The transverse-field Ising model on a ring of 7 with a dangling site on each vertex, at Γ = 4

With Pauli matrices on 14 sites, H = C − Γ Σ Xᵢ and C = Σ J ZᵢZⱼ over 14 bonds:
J = 1 on 1–2, 1–7, 1–8, 2–3, 2–9, 3–4, 3–10, 4–5, 4–11, 5–6, 5–12, 6–7, 6–13, 7–14
Bound the lowest energy E₀.

Bounds are rounded outwards (lower ones down, upper ones up), and the values g(b) are rounded down before they are summed. Errors come from the printed bounds.

C is least, −12, in 14 configurations, such as {2,4,6,7,8,10,12} down, which frustrates 6–7. So −12 − 14×4 = −68 ≤ E₀ ≤ −56, the energy with every X = 1. Give each site half of its bonds' energy, of size at most ½Σ|J|. Xᵢ anticommutes with that, so E₀ ≥ −7×√(4² + 0.5²) − 7×√(4² + 1.5²) ≥ −58.122.

No off-diagonal element is positive, so E₀ ≥ min Hψ/ψ over configurations, for any ψ > 0 (Barta). Take ψ = r^(C/2) with r = 0.8862. If flipping site i raises C by 2bᵢ, then Hψ/ψ = Σ g(bᵢ) with g(b) = −b/2 − 4×0.8862ᵇ, which is at least −4.284 at b = 3, −4.045 at 1, −4.014 at −1, −4.248 at −3. The worst configuration at each value of C:
C | configurations | down spins of the worst | Hψ/ψ
−12 | 14 | {2,4,6,7,8,10,12} | 5g(3) + 9g(1) ≥ −57.825
−10 | 98 | {2,4,6,8,10,12} | 5g(3) + 7g(1) + 2g(−1) ≥ −57.763
−8 | 364 | {2,4,7,8,10} | 5g(3) + 5g(1) + 4g(−1) ≥ −57.701
−6 | 980 | {1,2,4,6,7,8,10,12} | 3g(3) + 8g(1) + 2g(−1) + g(−3) ≥ −57.488
−4 | 2002 | {2,4,8,10,12} | 3g(3) + 7g(1) + 2g(−1) + 2g(−3) ≥ −57.691
−2 | 3038 | {2,4,8,10} | 3g(3) + 5g(1) + 4g(−1) + 2g(−3) ≥ −57.629
0 | 3432 | {2,7,8} | 3g(3) + 3g(1) + 6g(−1) + 2g(−3) ≥ −57.567
2 | 2968 | {3,8,9,11} | g(3) + 6g(1) + 4g(−1) + 3g(−3) ≥ −57.354
4 | 2002 | {2,8,10} | g(3) + 5g(1) + 4g(−1) + 4g(−3) ≥ −57.557
6 | 1022 | {2,8} | g(3) + 3g(1) + 6g(−1) + 4g(−3) ≥ −57.495
8 | 364 | {1} | g(3) + g(1) + 8g(−1) + 4g(−3) ≥ −57.433
10 | 84 | {8,9} | 2g(1) + 7g(−1) + 5g(−3) ≥ −57.428
12 | 14 | {8} | g(1) + 7g(−1) + 6g(−3) ≥ −57.631
14 | 2 | {} | 7g(−1) + 7g(−3) ≥ −57.834
So Barta's bound is E₀ ≥ −57.834.

The eigenvector certifies −56.88199 ≤ E₀ ≤ −56.88198. It has mean X ≈ 0.98, and weight ≈ 0.0038 on the 14 minima of C. Optimized Barta and Rayleigh bounds, with sizes counted after symmetry, and errors from that upper end relative to the 0.88198 that it gains below −56:
  log ψ ∝ C (1 parameter): −57.825 (107%) and −56.8767 (0.60%)
  a weight per bond (2 parameters): −57.765 (100%) and −56.8767 (0.60%)
  + ZᵢZⱼ at distance 2 (4 parameters): −56.983 (11%) and −56.88186 (0.014%)
  + all ZᵢZⱼ (10 parameters): −56.932 (5.7%) and −56.88196 (<0.01%)
  + any function of each bᵢ (11 parameters): −56.893 (1.2%) and −56.88198 (<0.01%)
Minimizing ⟨H⟩ subject only to ⟨O†O⟩ ≥ 0 needs no enumeration. It gives −56.893 (1.2%; 32 moments) with O spanned by 1 and single Paulis, −56.893 (1.2%; 53 moments) with bond ZZ too and −56.88209 (0.012%; 242 moments, 0.2 s) with all bond strings.

The two simple lower bounds at other fields, each retuned, with wC shared out among the sites and the rest bounded by C's minimum:
Γ | w | anticommutation ≥ | r | Barta ≥ | E₀ ≤
0.25 | 0.4 | −14.00 | 0.425 | −13.06 | −12.44
1 | 1 | −20.45 | 0.672 | −19.57 | −17.80
3 | 1 | −44.77 | 0.8536 | −44.38 | −43.18
10 | 1 | −140.88 | 0.9517 | −140.77 | −140.35